LiHe⁴⁺ at a bond length of 0.3: finding a lower bound with a short, complete proof

An electron moves around two fixed nuclei on the z axis: A, of charge 3, at z = −0.15, and B, of charge 2, at z = 0.15. Its distances are a from A and b from B. E is the ground-state energy. In atomic units, without the constant Coulomb energy between A and B,
  H = −∇²/2 + V, with V = −3/a − 2/b.
A large variational calculation gives a computed E, which guides the searches but is not used in the proofs. The task is to prove a lower bound without a basis set, and to find an upper bound.

The configurations are |a − b| ≤ 0.3 ≤ a + b. Let c = (a² + b² − 0.09)/(2ab), the cosine of the angle between the directions to A and B. The lowest state is unique and has no nodes, so it is a function of a and b. With Δ = ∇²,
  |∇a|² = 1, |∇b|² = 1, ∇a·∇b = c, Δa = 2/a, Δb = 2/b.

The local energy of φ = exp(−S) is
  W = Hφ/φ = V + ΔS/2 − |∇S|²/2.
For any state ψ of this form, integration by parts gives ⟨ψ|H − W|ψ⟩ = ∫|∇ψ − ψ∇φ/φ|²/2 ≥ 0, so E ≥ inf W (Barta's inequality). Here S must be finite inside the region. It may have cusps, but no kink across a surface, which would add a delta function to W. To be checked by hand, the proof must be short, so allow at most 20 terms in the numerator of W minus a constant, as one fraction in a and b. Limits are for ε → 0⁺. Proved bounds are rounded outwards, the window comes from the printed bounds, and its percentage is rounded up.

A beam search adds simple terms to S one at a time, within that limit, with constants sized from the variational calculation. At each step it keeps up to three forms of S, judged by their gap to the computed E and the length of the numerator, and in all it tries about 30. The steps below retrace the winning form, and show in hindsight that all but the last fall short of the final bound. Each new term is compared with others that are picked afterwards, from those that do clearly worse, or from the best few of those that are too long for the search.

Start with S = αa + βb, for which
  W = (α − 3)/a + (β − 2)/b − α²/2 − β²/2 − αβc.
A search over simple configurations finds a few that bound inf W from above.
  At a = ε, b = 0.3 + ε (at A), εW tends to C₁ = α − 3, which must not be negative.
  At a = 0.5, b = 0.2 (on the axis, on the side of B), W is W₁ = −α²/2 − αβ − β²/2 + 2α + 5β − 16.
So inf W ≤ W₁ + 3C₁ = −α²/2 − αβ − β²/2 + 5α + 5β − 25 = −25/2 − (α + β − 5)²/2. Whatever the coefficients, that is at most −12.5.

Some candidates for a term γf, with all the coefficients optimized (computed):
  f | terms in the numerator | best γ | inf W
  ln(0.8 − a + b) | 15 | 1.2 | −10.47
  ln(0.05 + (a − b)²) | 28 | −0.076 | −10.90
  a/(0.2 + b) | 21 | no gain (meaning under about 1% of what is left to gain)
  ab/(a + b) | 20 | 1.8 | −11.17
  ln(0.8 + a − b) | 15 | 1.0 | −10.63
The winning form has f = ln(0.8 − a + b), for which Δf = −2/(a(0.8 − a + b)) + 2/(b(0.8 − a + b)) + 2(c − 1)/(0.8 − a + b)², so that S = αa + βb + γ ln(0.8 − a + b).
The optimum has α ≈ 4.15, β ≈ 0.177 and γ ≈ 1.17. To leave room to round the coefficients, aim for E ≥ −10.5. No short proof of that is found, nor of E ≥ −10.6, so settle for E ≥ −11.

Round the coefficients to fractions one at a time, optimizing the rest again. Repeat with larger denominators, and keep the shortest proof found. With S = 9a/2 + 3 ln(0.8 − a + b)/2,
  ∂S/∂a = 9/2 − 3/(2(0.8 − a + b)) = 3(7 − 15a + 15b)/(2(4 − 5a + 5b))
  ∂S/∂b = 3/(2(0.8 − a + b)) = 15/(2(4 − 5a + 5b))
  ΔS = 9/a − 3/(a(0.8 − a + b)) + 3/(b(0.8 − a + b)) + 3(c − 1)/(0.8 − a + b)²
Multiply W + 11 by D = 160ab(4 − 5a + 5b)², which is positive, one part at a time:
  D(V + 11) = −5120a − 7680b + 12800a² + 34560ab − 19200b² − 8000a³ − 66400a²b + 86400ab² − 12000b³ + 44000a³b − 88000a²b² + 44000ab³
  DΔS/2 = −270 + 4800a + 6720b − 3000a² − 22800ab + 25800b² + 18000a²b − 36000ab² + 18000b³
  D|∇S|²/2 = 180ab(7 − 15a + 15b)² + 9(7 − 15a + 15b)(−9 + 100a² + 100b²) + 4500ab
    = −567 + 1215a − 1215b + 6300a² + 13320ab + 6300b² − 13500a³ − 24300a²b + 24300ab² + 13500b³ + 40500a³b − 81000a²b² + 40500ab³
  N = D(W + 11) = 297 − 1535a + 255b + 3500a² − 1560ab + 300b² + 5500a³ − 24100a²b + 26100ab² − 7500b³ + 3500a³b − 7000a²b² + 3500ab³
Put a = 3/10 − 3v/10 + w and b = 3v/10 + w, with 0 ≤ v ≤ 1 and w ≥ 0. Then
  N = 300 − 1301.25v − 237.5w + 2792.25v² − 570vw + 875w² − 1479.6v³ − 342v²w + 2100vw² − 113.4v⁴ + 1260v²w²
Rounding each coefficient down gives N ≥ Q, where
  Q = 300 − 1310v − 238w + 2790v² − 570vw + 875w² − 1480v³ − 342v²w + 2100vw² − 114v⁴ + 1260v²w²
    Its terms come closest to cancelling near v = 1, w = 0.14, so try simple squares, including some that are small there, and choose among them by linear programming:
    = 10(1 − 6w)²(2 + 5v + 3v²) + 930v³(1 − v) + 272v³(1 − v)² + 272(1 − v)⁵ + 8 + 2w + 40v² + 30vw + 155w² + 38v³ + 18v²w + 300vw² + 180v²w²
In the final forms, every term is a product of squares and of factors that are nonnegative in the allowed ranges, so W ≥ −11 everywhere, and E ≥ −11.

For an upper bound, try ψ = P exp(−S), with S = α(a + b) and P a polynomial. With the parameters optimized (computed), a constant polynomial gives −9.87.
For one more term in it, 13 candidates are tried. The best, and a few of those that do clearly worse, would give:
  b: −9.97
  (a + b)²: −9.87
  (a − b)²: −9.89
Keep b.

Take S = 5(a + b)/2 and P = 1 + b. By the variational principle E ≤ ⟨WP² + |∇P|²/2⟩/⟨P²⟩, where ⟨X⟩ is the mean of X with weight exp(−2S). Here
  W = V + ΔS/2 − |∇S|²/2 = −1/(2a) + 1/(2b) − 25(1 + c)/4
  P² = 1 + 2b + b²
  |∇P|²/2 = 1/2
Put a = 0.15(λ + μ) and b = 0.15(λ − μ). The volume element is proportional to λ² − μ², with μ from −1 to 1 and λ from 1 to ∞. Every integrand is then a polynomial times exp(−kλ), and the integrals Aₙ of λⁿ exp(−kλ) obey Aₙ = A₀ + nAₙ₋₁/k. This gives ⟨1/a⟩ = 50/13, ⟨1/b⟩ = 50/13, ⟨b/a⟩ = 16/13, ⟨b²/a⟩ = 123/260, ⟨b⟩ = 93/260, ⟨c⟩ = 7/13, ⟨b²⟩ ≈ 0.1608, ⟨bc⟩ = 63/260 and ⟨b²c⟩ ≈ 0.1253.
With the exact means, ⟨P²⟩ ≈ 1.876 and ⟨WP² + |∇P|²/2⟩ = −243/13, which proves E ≤ −9.96.

Together, −11 ≤ E ≤ −9.96, a window of 1.04. The continuum starts at 0, so the state is bound, and the window is at most 11% of its binding energy.